Li₃He¹⁰⁺ as an irregular planar cluster: a lower bound from the local energy of a combination of Slater functions

An electron moves around these fixed nuclei, with positions (x, y, z) in bohr:
  1: charge 2 at (−0.1, 0.8, 0)
  2: charge 3 at (0.1, −0.7, 0)
  3: charge 3 at (−1, 0.1, 0)
  4: charge 3 at (1, 0.2, 0)
E is the ground-state energy. In atomic units, without the constant repulsion between the nuclei, H = −∇²/2 + V, where V is the sum over the nuclei of −(charge)/(distance from the nucleus). Write Δ for ∇².
A variational calculation with many Gaussians gives E ≈ −11.05 (computed). The task is to prove a lower bound without a basis set.

Terms that are alike share a coefficient, and are written as sums:
  Σ is over all the nuclei
  Σ_A is over nucleus 1
  Σ_C is over nucleus 3
  Σ_D is over nucleus 4
  Σ_K is over the pair (1, 3), 1.1 apart
  Σ_L is over the pair (1, 4), 1.3 apart
  Σ_M is over the pair (2, 4), 1.3 apart
  Σ_N is over the pair (2, 3), 1.4 apart
  Σ_O is over the pair (1, 2), 1.5 apart
Inside a sum, a is the electron's distance from the first nucleus and b from the second. So |∇a| = 1 and Δa = 2/a, and c = ∇a·∇b is the cosine of the angle between the directions to the two nuclei. Also r² = x² + y² + z².

For a positive function P, which may have cusps but no kink across a surface, the local energy of φ = P is
  W = Hφ/φ = V − ΔP/(2P).
For any state ψ, integration by parts gives ⟨ψ|H − W|ψ⟩ = ∫|∇ψ − ψ∇φ/φ|²/2 ≥ 0, so E ≥ inf W (Barta's inequality). If P is a linear combination of fixed functions, W ≥ a given bound is one linear constraint on the coefficients for each point, so the best bound comes from linear programs, and needs no integrals. Only a few constraints are active. Adding a multiple of f to P changes W at the rate ((V − W)f − Δf/2)/P. The sum of these rates, weighted by the active constraints' Lagrange multipliers, is the rate at which the best bound starts to change, so it gives the coefficient's sign. The exception is an f that outgrows P far away, as a negative coefficient would then make P negative. Limits are for ε → 0⁺. Where W diverges, the constraint is that its leading coefficient is not negative, and the rates are those of that coefficient. The rates use the printed coefficients. Multipliers and optimized values are only computed. The multipliers add up to 1, apart from those where W diverges, and negligible ones are left out. “Proved” means that P > 0 and W ≥ the bound were verified for all configurations by interval arithmetic on boxes, with 1/r as a coordinate far away, and with each pole bounded through its coefficient. Proved bounds are rounded down, and the gaps and their percentages come from the bounds and E as printed.

Far away, W tends to −k²/2 if P falls off as exp(−kr), so the bound can only approach E if k ≤ √(−2E) ≈ 4.70. Start with equal orbitals on all the nuclei, P = Σ(exp(−4.2a)). At a nucleus, W has a pole with coefficient 4.2/P minus the charge. For one nucleus of each kind:
  nucleus 1: P ≈ 1.015, coefficient 2.138
  nucleus 2: P ≈ 1.010, coefficient 1.158
  nucleus 3: P ≈ 1.012, coefficient 1.150
  nucleus 4: P ≈ 1.010, coefficient 1.158
No pole is negative, and E ≥ −16.3 is proved, which leaves a gap of 5.3 to the computed E. W is lowest at (0.2, 0, 0), 0.71 from nucleus 2, which is constraint (1).

Each new term comes from a scan of simple ones, with exponents and constants sized from the variational calculation. Every candidate in turn is added, with all the coefficients roughly optimized, and is set aside if that fails or makes them very large. One of the rest is picked by how close its bound comes to the computed E, with a penalty for a long formula. The other candidates shown are sampled afterwards, favouring those that gain, but leaving out any that beat it or nearly tie. Pairs of the candidates shown are tried too, though some may be skipped. A pair is kept only if it looks clearly better than those tried that include the term picked and have no tiny coefficient. The search also tries dropping a term that it added earlier. These tries are reported only when they are adopted.

Round 1. About 190 candidates are tried for a term βf, including these:
  f = Σ_O((a + b)² exp(−2.1a − 2.1b)), Δf = Σ_O((4(a + b)/a − 4.2(a + b)²/a + 4(a + b)/b − 4.2(a + b)²/b + 4(1 + c) − 16.8(1 + c)(a + b) + 8.82(1 + c)(a + b)²) exp(−2.1a − 2.1b)). It outgrows P far away, so β ≥ 0.
  f = y exp(−6√(1 + r²)), Δf = (36r²y/(1 + r²) + 6r²y/((1 + r²)√(1 + r²)) − 30y/√(1 + r²)) exp(−6√(1 + r²)).
  f = Σ_M(exp(−2.1a − 2.1b)/(a + b)), Δf = Σ_M((−4.2/(a(a + b)) − 4.2/(b(a + b)) + 8.82(1 + c)/(a + b) − 2/(a(a + b)²) − 2/(b(a + b)²) + 8.4(1 + c)/(a + b)² + 4(1 + c)/(a + b)³) exp(−2.1a − 2.1b)).
  f = Σ_K(a² exp(−4.2b)), Δf = Σ_K((6 − 8.4a²/b + 17.64a² − 16.8ac) exp(−4.2b)). It outgrows P far away, so β ≥ 0.
With all the coefficients optimized again:
  f | rate at (1) | best β | bound
  Σ_O((a + b)² exp(−2.1a − 2.1b)) | 4.4 | 2.8 | −13.4
  y exp(−6√(1 + r²)) | 0 | no gain (meaning under about 1% of what is left to gain)
  Σ_M(exp(−2.1a − 2.1b)/(a + b)) | 1.3 | 1.6 | −16.2
  Σ_K(a² exp(−4.2b)) | −0.070 | no gain
Keep Σ_O((a + b)² exp(−2.1a − 2.1b)), so that P = Σ(exp(−4.2a)) + β Σ_O((a + b)² exp(−2.1a − 2.1b)).
With β = 3, E ≥ −13.5 is proved, which leaves a gap of 2.5.
At the optimum, the active constraint is:
  (1) (−0.64, 0.17, 0), 0.37 from nucleus 3: multiplier 1

Round 2. About 190 candidates are tried for a term γf, including these:
  f = Σ_A(exp(−4.2a)), Δf = Σ_A((17.64 − 8.4/a) exp(−4.2a)).
  f = Σ_D(a² exp(−4.2a)), Δf = Σ_D((6 − 25.2a + 17.64a²) exp(−4.2a)).
  f = Σ_L(exp(−4.2b)/(2 + a)), Δf = Σ_L((−8.4/(b(2 + a)) + 17.64/(2 + a) − 2/(a(2 + a)²) + 8.4c/(2 + a)² + 2/(2 + a)³) exp(−4.2b)).
  f = y exp(−4.2√(1 + r²))/(1 + r²), Δf = (−21y/((1 + r²)√(1 + r²)) − 10y/(1 + r²)² + 17.64r²y/(1 + r²)² + 21r²y/((1 + r²)²√(1 + r²)) + 8r²y/(1 + r²)³) exp(−4.2√(1 + r²)).
  f = z² exp(−4.2√(1 + r²))/(1 + r²), Δf = (2/(1 + r²) − 29.4z²/((1 + r²)√(1 + r²)) − 14z²/(1 + r²)² + 17.64r²z²/(1 + r²)² + 21r²z²/((1 + r²)²√(1 + r²)) + 8r²z²/(1 + r²)³) exp(−4.2√(1 + r²)).
With all the coefficients optimized again:
  f | rate at (1) | best γ | bound
  Σ_A(exp(−4.2a)) | −0.38 | −0.84 | −13.24
  Σ_D(a² exp(−4.2a)) | −0.024 | no gain
  Σ_L(exp(−4.2b)/(2 + a)) | −0.0070 | no gain
  y exp(−4.2√(1 + r²))/(1 + r²) | 0.0077 | 5.4 | −13.38
  z² exp(−4.2√(1 + r²))/(1 + r²) | −0.010 | −31 | −13.12
Keep z² exp(−4.2√(1 + r²))/(1 + r²), so that P = Σ(exp(−4.2a)) + β Σ_O((a + b)² exp(−2.1a − 2.1b)) + γz² exp(−4.2√(1 + r²))/(1 + r²).
With γ = −30 and β = 3, E ≥ −13.2 is proved, which leaves a gap of 2.2.

Round 3. About 190 candidates are tried for a term δf, including these:
  f = Σ_K((a² − b²) exp(−6a)), Δf = Σ_K((−36a + 12b²/a + 36a² − 36b² + 24bc) exp(−6a)).
  f = x² exp(−6√(1 + r²)), Δf = (2 + 36r²x²/(1 + r²) + 6r²x²/((1 + r²)√(1 + r²)) − 42x²/√(1 + r²)) exp(−6√(1 + r²)).
  f = Σ_L(exp(−0.84a − 3.36b)), Δf = Σ_L((−1.68/a − 6.72/b + 0.7056(17 + 8c)) exp(−0.84a − 3.36b)).
  f = Σ_M(exp(−3.36a − 0.84b)), Δf = Σ_M((−6.72/a − 1.68/b + 0.7056(17 + 8c)) exp(−3.36a − 0.84b)).
  f = Σ_L(exp(−4.2a)/(2 + b)), Δf = Σ_L((−8.4/(a(2 + b)) + 17.64/(2 + b) − 2/(b(2 + b)²) + 8.4c/(2 + b)² + 2/(2 + b)³) exp(−4.2a)).
  f = y exp(−4.2√(1 + r²))/(1 + r²).
With all the coefficients optimized again:
  f | best δ | bound
  Σ_K((a² − b²) exp(−6a)) | 0.35 | −13.09
  x² exp(−6√(1 + r²)) | 89 | −12.87
  Σ_L(exp(−0.84a − 3.36b)) | no gain
  Σ_M(exp(−3.36a − 0.84b)) | −0.43 | −13.10
  Σ_L(exp(−4.2a)/(2 + b)) | −2.5 | −12.92
  y exp(−4.2√(1 + r²))/(1 + r²) | 10 | −13.09
Keep x² exp(−6√(1 + r²)), so that P = Σ(exp(−4.2a)) + β Σ_O((a + b)² exp(−2.1a − 2.1b)) + γz² exp(−4.2√(1 + r²))/(1 + r²) + δx² exp(−6√(1 + r²)).
With δ = 90, γ = −24 and β = 3, E ≥ −12.92 is proved, which leaves a gap of 1.9.

Round 4. So far k = 4.2. Try other values in P = Σ(exp(−ka)) + β Σ_O((a + b)² exp(−0.5ka − 0.5kb)) + γz² exp(−k√(1 + r²))/(1 + r²) + δx² exp(−6√(1 + r²)), optimizing the coefficients for each:
  k = 3.3: −13.067
  k = 3.7: −12.861
  k = 4: −12.863
  k = 4.2: −12.874
  k = 4.4: −12.899
  k = 4.7: −12.975
Keep k = 3.7, so that P = Σ(exp(−3.7a)) + β Σ_O((a + b)² exp(−1.85a − 1.85b)) + γz² exp(−3.7√(1 + r²))/(1 + r²) + δx² exp(−6√(1 + r²)).
With δ = 10, γ = −10 and β = 1.3, E ≥ −12.92 is proved, which leaves a gap of 1.9.

Round 5. About 190 candidates are tried for a term ηf, including these:
  f = Σ_O(exp(−1.85a − 1.85b)/(a + b)), Δf = Σ_O((−3.7/(a(a + b)) − 3.7/(b(a + b)) + 6.845(1 + c)/(a + b) − 2/(a(a + b)²) − 2/(b(a + b)²) + 7.4(1 + c)/(a + b)² + 4(1 + c)/(a + b)³) exp(−1.85a − 1.85b)).
  f = Σ_M(exp(−0.74a − 2.96b)), Δf = Σ_M((−1.48/a − 5.92/b + 0.5476(17 + 8c)) exp(−0.74a − 2.96b)).
  f = Σ_K((a + b) exp(−1.85a − 1.85b)), Δf = Σ_K((2/a − 3.7(a + b)/a + 2/b − 3.7(a + b)/b − 7.4(1 + c) + 6.845(1 + c)(a + b)) exp(−1.85a − 1.85b)).
  f = Σ_C(a exp(−15a)), Δf = Σ_C((2/a − 60 + 225a) exp(−15a)).
  f = Σ_N(a² exp(−3.7b)), Δf = Σ_N((6 − 7.4a²/b + 13.69a² − 14.8ac) exp(−3.7b)).
  f = Σ_D(exp(−6a)), Δf = Σ_D((36 − 12/a) exp(−6a)).
With all the coefficients optimized again:
  f | best η | bound
  Σ_O(exp(−1.85a − 1.85b)/(a + b)) | 5.9 | −12.39
  Σ_M(exp(−0.74a − 2.96b)) | no gain
  Σ_K((a + b) exp(−1.85a − 1.85b)) | no gain
  Σ_C(a exp(−15a)) | −1.5 | −12.84
  Σ_N(a² exp(−3.7b)) | −0.13 | −12.83
  Σ_D(exp(−6a)) | no gain
Keep Σ_O(exp(−1.85a − 1.85b)/(a + b)), so that P = Σ(exp(−3.7a)) + β Σ_O((a + b)² exp(−1.85a − 1.85b)) + γz² exp(−3.7√(1 + r²))/(1 + r²) + δx² exp(−6√(1 + r²)) + η Σ_O(exp(−1.85a − 1.85b)/(a + b)).
With η = 6, δ = 350, γ = 10 and β = 0.07, E ≥ −12.39 is proved, which leaves a gap of 1.3.
At the optimum, the active constraints are:
  (1) (−0.74, 0.29, 0), 0.32 from nucleus 3: multiplier 0.631
  (2) (−0.08, −0.45, 0.37), 0.48 from nucleus 2: multiplier 0.36
  (3) (0, −0.1, 0.2), 0.64 from nucleus 2: multiplier 0.009

Round 6. The term Σ_O((a + b)² exp(−1.85a − 1.85b)) now adds little, as the others alone can reach −12.39.
Drop it, so that P = Σ(exp(−3.7a)) + γz² exp(−3.7√(1 + r²))/(1 + r²) + δx² exp(−6√(1 + r²)) + η Σ_O(exp(−1.85a − 1.85b)/(a + b)).
With η = 6, δ = 330 and γ = 9, E ≥ −12.41 is proved, which leaves a gap of 1.4.
At the optimum, the active constraints are:
  (1) (−0.74, 0.29, 0), 0.32 from nucleus 3: multiplier 0.38
  (2) (−0.08, −0.48, 0.4), 0.49 from nucleus 2: multiplier 0.37
  (3) (−0.33, −0.63, 0), 0.44 from nucleus 2: multiplier 0.14
  (4) (−0.7, 0.3, 0), 0.36 from nucleus 3: multiplier 0.11

Round 7. About 190 candidates are tried for a term βf, including these:
  f = Σ_O(exp(−3.7a − 1.85b)), Δf = Σ_O((−7.4/a − 3.7/b + 3.4225(5 + 4c)) exp(−3.7a − 1.85b)).
  f = Σ_C(a exp(−15a)).
  f = Σ_N(exp(−3.7b)/(0.5 + a)), Δf = Σ_N((−7.4/(b(0.5 + a)) + 13.69/(0.5 + a) − 2/(a(0.5 + a)²) + 7.4c/(0.5 + a)² + 2/(0.5 + a)³) exp(−3.7b)).
  f = Σ_N((a − b) exp(−3.7a)), Δf = Σ_N((2/a − 7.4(a − b)/a − 2/b + 7.4(c − 1) + 13.69(a − b)) exp(−3.7a)).
  f = Σ_L(exp(−3.7a − 1.85b)), Δf = Σ_L((−7.4/a − 3.7/b + 3.4225(5 + 4c)) exp(−3.7a − 1.85b)).
With all the coefficients optimized again:
  f | rates at (1), (2), (3), (4) | weighted sum | best β | bound
  Σ_O(exp(−3.7a − 1.85b)) | −0.054, −0.0068, −0.015, −0.053 | −0.031 | −9.0 | −12.19
  Σ_C(a exp(−15a)) | −0.17, −0.0000091, −0.000083, −0.13 | −0.079 | −0.73 | −12.36
  Σ_N(exp(−3.7b)/(0.5 + a)) | 0.51, −0.078, 0.038, 0.34 | 0.21 | no gain
  Σ_N((a − b) exp(−3.7a)) | −0.015, 1.5, 2.7, −0.00054 | 0.93 | 0.11 | −12.34
  Σ_L(exp(−3.7a − 1.85b)) | −0.044, −0.015, −0.0074, −0.051 | −0.029 | no gain
Keep Σ_O(exp(−3.7a − 1.85b)), so that P = Σ(exp(−3.7a)) + γz² exp(−3.7√(1 + r²))/(1 + r²) + δx² exp(−6√(1 + r²)) + η Σ_O(exp(−1.85a − 1.85b)/(a + b)) + β Σ_O(exp(−3.7a − 1.85b)).
With β = −9, η = 9.5, δ = 300 and γ = 4, E ≥ −12.2 is proved, which leaves a gap of 1.2.

In all, P = Σ(exp(−3.7a)) + 4z² exp(−3.7√(1 + r²))/(1 + r²) + 300x² exp(−6√(1 + r²)) + 9.5 Σ_O(exp(−1.85a − 1.85b)/(a + b)) − 9 Σ_O(exp(−3.7a − 1.85b))
gives E ≥ −12.2. The gap is 10% of the binding energy, −E.